Sums of squares for the gap of a 6-state chain with a matrix-product ground state

On an infinite chain with the states |0⟩, |1⟩, |2⟩, |3⟩, |4⟩, |5⟩, Ω has amplitudes ⋯A(s₁)A(s₂)⋯, where
A(0) = [[0,0,0], [3,0,0], [0,1,0]]
A(1) = [[2,0,0], [0,−1,0], [0,0,2]]
A(2) = [[0,1,0], [0,0,−1], [0,0,0]]
A(3) = [[0,1,0], [0,0,2], [0,0,0]]
A(4) = [[1,0,0], [0,2,0], [0,0,1]]
A(5) = [[0,0,0], [0,0,0], [1,0,0]]
In H = Σhᵢ, each h projects 2 adjacent sites on the kernel of their density matrix in Ω. Bound the bulk gap Δ.

All bounds are rounded outwards (lower ones down, upper ones up). The percentage width comes from the printed bounds, as does the percentage after “at least”, which is rounded down.

The entries of A(s₁)A(s₂) give the 2-site states that occur in Ω:
(1,1): 4|11⟩ + 2|14⟩ + 3|20⟩ + 3|30⟩ + 2|41⟩ + |44⟩
(1,2): 2|12⟩ + 2|13⟩ − |21⟩ + 2|24⟩ − |31⟩ + 2|34⟩ + |42⟩ + |43⟩
(1,3): −|22⟩ + 2|23⟩ − |32⟩ + 2|33⟩
(2,1): 6|01⟩ + 3|04⟩ − 3|10⟩ − |25⟩ + 2|35⟩ + 6|40⟩
(2,2): 3|02⟩ + 3|03⟩ + |11⟩ − 2|14⟩ − |20⟩ + 2|30⟩ − 2|41⟩ + 4|44⟩
(2,3): |12⟩ − 2|13⟩ − 2|21⟩ − |24⟩ + 4|31⟩ + 2|34⟩ − 2|42⟩ + 4|43⟩
(3,1): 3|00⟩ + 2|15⟩ + |45⟩ + 2|51⟩ + |54⟩
(3,2): −|01⟩ + 2|04⟩ + 2|10⟩ + |40⟩ + |52⟩ + |53⟩
(3,3): −|02⟩ + 2|03⟩ + 4|11⟩ + 2|14⟩ + 2|41⟩ + |44⟩
They span 9 of 36 dimensions. Products of length 2 span all 3×3 matrices and 3 sites have exactly 9 zero-energy states. So on any longer stretch those differ only by their end indices, and Ω is the infinite chain's only one. The range of h, split into the parts P that it does not mix, is the orthogonal complement, spanned by these vectors:
P₁: |05⟩
P₂: |50⟩
P₃: |55⟩
P₄: |15⟩ − |51⟩; |45⟩ − |54⟩; |00⟩ − |15⟩ − |45⟩; |45⟩ − |51⟩ + |54⟩
P₅: |52⟩ − |53⟩; |01⟩ − |04⟩ + |10⟩ + |52⟩; |04⟩ − |10⟩ − |40⟩ + |52⟩; |01⟩ + |10⟩ + |25⟩ − |35⟩ − |52⟩; |04⟩ − |25⟩ + |35⟩ − |40⟩ − |52⟩; 2|25⟩ + |35⟩
P₆: |14⟩ − |41⟩; |02⟩ − |03⟩ + |14⟩ − |30⟩ + |44⟩; |02⟩ − |03⟩ + 2|11⟩ − |14⟩ − |30⟩ − |41⟩ − |44⟩; |02⟩ + 2|03⟩ − |14⟩ + 3|20⟩ − 2|30⟩ − |44⟩; 2|02⟩ + |03⟩ − |11⟩ + |14⟩ − 2|20⟩ + 2|30⟩ + 2|41⟩ − 2|44⟩
P₇: |13⟩ + |21⟩ + |31⟩; |34⟩ − |42⟩ − |43⟩; |12⟩ − |13⟩ + |24⟩ − |34⟩; |12⟩ − |21⟩ − |24⟩ − |43⟩; |12⟩ − |24⟩ − |31⟩ − |42⟩; |13⟩ − |21⟩ − |34⟩ − |42⟩
P₈: |22⟩ − |32⟩; |23⟩ − |33⟩; |22⟩ + |23⟩ + |32⟩

The transfer map E(X) = ΣA(s)XA(s)ᵀ is [[5,2,0], [9,5,5], [1,1,5]] on X₁₁,X₂₂,X₃₃, [[0,1], [3,0]] on X₁₂,X₂₃ (likewise transposed) and 5 on X₁₃ (likewise transposed). From (x − 5)²(x − 10)(x² − 3)²(x² − 5x + 2) = 0 its top eigenvalue is λ = 10, with left eigenvector L = diag(2, 1, 1) and right R = diag(10, 25, 7). The next in modulus is 5, so the correlation length is 1.44.

One site has density matrix [[115,0,0,0,0,0], [0,133,0,0,4,0], [0,0,57,36,0,0], [0,0,36,78,0,0], [0,4,0,0,127,0], [0,0,0,0,0,10]]/520. A single mode Σₓe^(ikx)(Oₓ − ⟨O⟩)Ω is orthogonal to Ω, so Δ is at most its energy f/S, where f and S are the Fourier sums over all x of ⟨O₀†HOₓ⟩ and of the connected Cₓ = ⟨O₀†Oₓ⟩. Cₓ and S come from unrounded values. The 9 best distinct bounds from the |s⟩⟨t|, with k the best multiple of π/2 or π/3 for each O:
O | ⟨O⟩ | C₀, C₁, C₂ | f | k | S | Δ ≤
|0⟩⟨1| | 0 | 133/520, −23/520, 87/10400 | 0.2915 − 0.05270 cos k | π | 0.3642 | 0.946
|0⟩⟨2| | 0 | 57/520, −3/208, −3/416 | 0.12384 − 0.067442 cos k | π/3 | 57/520 | 0.823
|0⟩⟨3| | 0 | 3/20, 3/104, 3/208 | 0.1635 − 0.02357 cos k | 0 | 69/260 | 0.528
|0⟩⟨4| | 0 | 127/520, 23/520, 3/400 | 0.246 + 0.0527 cos k | 0 | 0.351 | 0.851
|1⟩⟨1| | 133/520 | 0.190, 0.0225, 9/10816 | 0.263 − 0.0315 cos k | 0 | 0.237 | 0.977
|1⟩⟨5| | 0 | 1/52, 1/130, 1/260 | 0.0172 + 0.00200 cos k | 0 | 1/20 | 0.384
|3⟩⟨0| | 0 | 23/104, 3/104, 3/208 | 0.2803 − 0.02550 cos k | 0 | 35/104 | 0.758
|3⟩⟨4| | 0 | 127/520, 3/100, 0.0121 | 0.281 + 0.0490 cos k | 0 | 0.331 | 0.997
|4⟩⟨3| | 0 | 3/20, 3/100, 0.0121 | 0.195 + 0.0384 cos k | 0 | 0.237 | 0.985
Optimizing a plane wave of one tensor B that replaces the A's on 1, 2 sites (45, 270 parameters, 0.2 s) gives Δ ≤ 0.162, 0.147 at k = 0.

Lower bounds. Let εₘ be the least nonzero level of m consecutive terms with open ends. Terms more than 1 apart commute, so their products are ≥ 0, and ‖h‖ ≤ 1. Squaring the block and adding its translates, as Knabe did, then gives Δ ≥ (mεₘ − 1)/(m − 1), which no length below makes positive. More flexibly, a semidefinite program makes Σᵢⱼhᵢhⱼ/(m − |i − j|) − γΣhᵢ/m + Y⊗1 − 1⊗Y ≥ 0 on the block, where Y acts on the excited states of m − 1 terms, within each class of strings that they connect. Over all translates Y cancels and only distant products are missing, so H² ≥ γH and Δ ≥ γ.
m | largest matrix | εₘ ≥ | unknowns in Y | γ | seconds
2 | 44 | 0.2674 | 76 | fails (≈ −0.11) | 0.1
3 | 232 | 0.2361 | 3254 | 0.0978 | 14

What mattered at m = 3. Each version of that inequality is limited by a worst block state (uncertified), whose products at distance 0, 1, … add up to about the best γ, in units of its energy. With Y = 0 it has 31, 53, 16% of its energy on successive terms, whereas Y forces equal shares.
version | % of its energy in the leading parts of h | products by distance | γ
Y = 0 | P₅: 55, P₄: 27, P₆: 9, P₁: 4, the rest: 5 | 1.000, −1.160, 0.058 | none
no products beyond distance 1 | P₅: 31, P₄: 24, P₇: 14, P₆: 13, the rest: 18 | 1.000, −1.023 | none
full | P₇: 38, P₆: 18, P₅: 18, P₈: 15, the rest: 11 | 1.0000, −0.9470, 0.0448 | 0.0978
The best trial state puts 13, 4, 1, 35, 41, 5, 1, ≈0% of its energy in P₁, P₂, P₃, P₄, P₅, P₆, P₇, P₈.

So 0.0978 ≤ Δ ≤ 0.147, a width of 33% of the upper bound. The level ε₃ exceeds Δ by at least 60%. A ring of 5 sites has gap 0.164 (uncertified), but these bounds are for the infinite chain.